Local energies of the spin-1 Ising chain with single-ion anisotropy and a field along x

Each site n ∈ ℤ has a spin Sₙ of length 1 (ħ = 1), and

H = Σₙ [−SᶻₙSᶻₙ₊₁ + (Sᶻₙ)² − Sˣₙ].

Bound the ground-state energy per site, e, by Barta's inequality with Jastrow functions.

Bounds are rounded outwards (lower ones down, upper ones and ⟨H⟩ up), but values after ≈ are rounded to the nearest. Gaps come from the printed bounds.

No off-diagonal element in the z basis is positive. The ground state is then nonnegative, so for any ψ > 0, e is an average of the local energy Hψ/ψ per site over configurations, and at least its minimum. For spins of length s and z component m, put ψ = φ Π √binomial(2s, s + m). A step from m to m ± 1 then contributes s ∓ m in place of a square root. In patterns, +, 0 and − are m = 1, 0 and −1.

For φ = 1 the local energy is −1 on the repeated pattern +, −0.5 on +0, 1 on +−, −2/3 on ++0 and −0.75 on +++0, and a search of all patterns finds nothing lower than −1.

For φ = Πₙ u^((Sᶻₙ)²) v^(SᶻₙSᶻₙ₊₁), lowering Sᶻₙ multiplies φ by u^(−2Sᶻₙ + 1) v^(−Sᶻₙ₋₁ − Sᶻₙ₊₁) (with the values before the move).

pattern | local energy | at u = 8/11, v = 7/5
+ | −u⁻¹v⁻² | −0.7015
0 | −u | −0.7273
+0 | 0.5 − 0.5u⁻¹ − 0.25(uv⁻² + uv²) | −0.6366
+− | 2 − u⁻¹v² | −0.6950

Each piece of the local energy depends on at most three consecutive spins, so a configuration is a path through overlapping words, and the lowest is a cycle. The table shows a few, including the lowest from a search of them all, the pattern 0, so e ≥ −8/11 ≈ −0.7273.

For φ = Πₙ u^((Sᶻₙ)²) v^(SᶻₙSᶻₙ₊₁) w^(SᶻₙSᶻₙ₊₂), lowering Sᶻₙ multiplies φ by u^(−2Sᶻₙ + 1) v^(−Sᶻₙ₋₁ − Sᶻₙ₊₁) w^(−Sᶻₙ₋₂ − Sᶻₙ₊₂).

pattern | local energy | at u = 13/19, v = 15/11, w = 15/14
+ | −u⁻¹v⁻²w⁻² | −0.6847
0 | −u | −0.6842
+0 | 0.5 − 0.5u⁻¹w⁻² − 0.25(uv⁻² + uv²) | −0.5466
+− | 2 − u⁻¹v²w⁻² | −0.3675
++− | 4/3 − (2/3)u⁻¹ − (1/3)u⁻¹v²w² | −0.6810
++−− | 1 − u⁻¹w² | −0.6778
+0−0 | 0.5 − 0.5(u⁻¹w² + u) | −0.6810

With words of five spins, the search finds no cycle below the pattern +, so e ≥ −0.6847.

A matrix-product state of bond dimension 16 gives e ≤ −0.64817. Each row below optimizes one factor for every product of z components of its type and of even degree. The factors printed above were simplified, so a row of the same type can do better. A gap is the distance to −0.64817 as a fraction of that bound's depth below the infinite-temperature energy of 2/3.

products | factors | e ≥ | gap | some lowest patterns | ⟨H⟩ in ψ | time
one site | 1 | −1 | 27% | +, 0 | −0.49999 | 0.01 s
pairs, distance ≤ 1 | 2 | −0.717 | 5.2% | +, 0, +− | −0.6443 | 0.01 s
pairs, distance ≤ 2 | 3 | −0.684 | 2.7% | +, 0, ++− | −0.6469 | 0.01 s
pairs, distance ≤ 3 | 4 | −0.677 | 2.2% | +, 0, +++− | −0.64744 | 0.03 s
pairs, distance ≤ 4 | 5 | −0.676 | 2.1% | +, 0, ++− | not computed | 0.1 s
degree ≤ 4, distance ≤ 2 | 8 | −0.6564 | 0.63% | +, 0, ++0 | −0.64800 | 0.02 s
degree ≤ 4, distance ≤ 3 | 17 | −0.6505 | 0.18% | +, 0, +− | −0.64815 | 0.1 s

So local energies and that state give −0.6505 ≤ e ≤ −0.64817. The lower bound comes from the optimized factors of the row “degree ≤ 4, distance ≤ 3”, by a separate certificate that is not printed. For comparison, locally translation-invariant density matrices on four spins give e ≥ −0.6505 (0.1 s).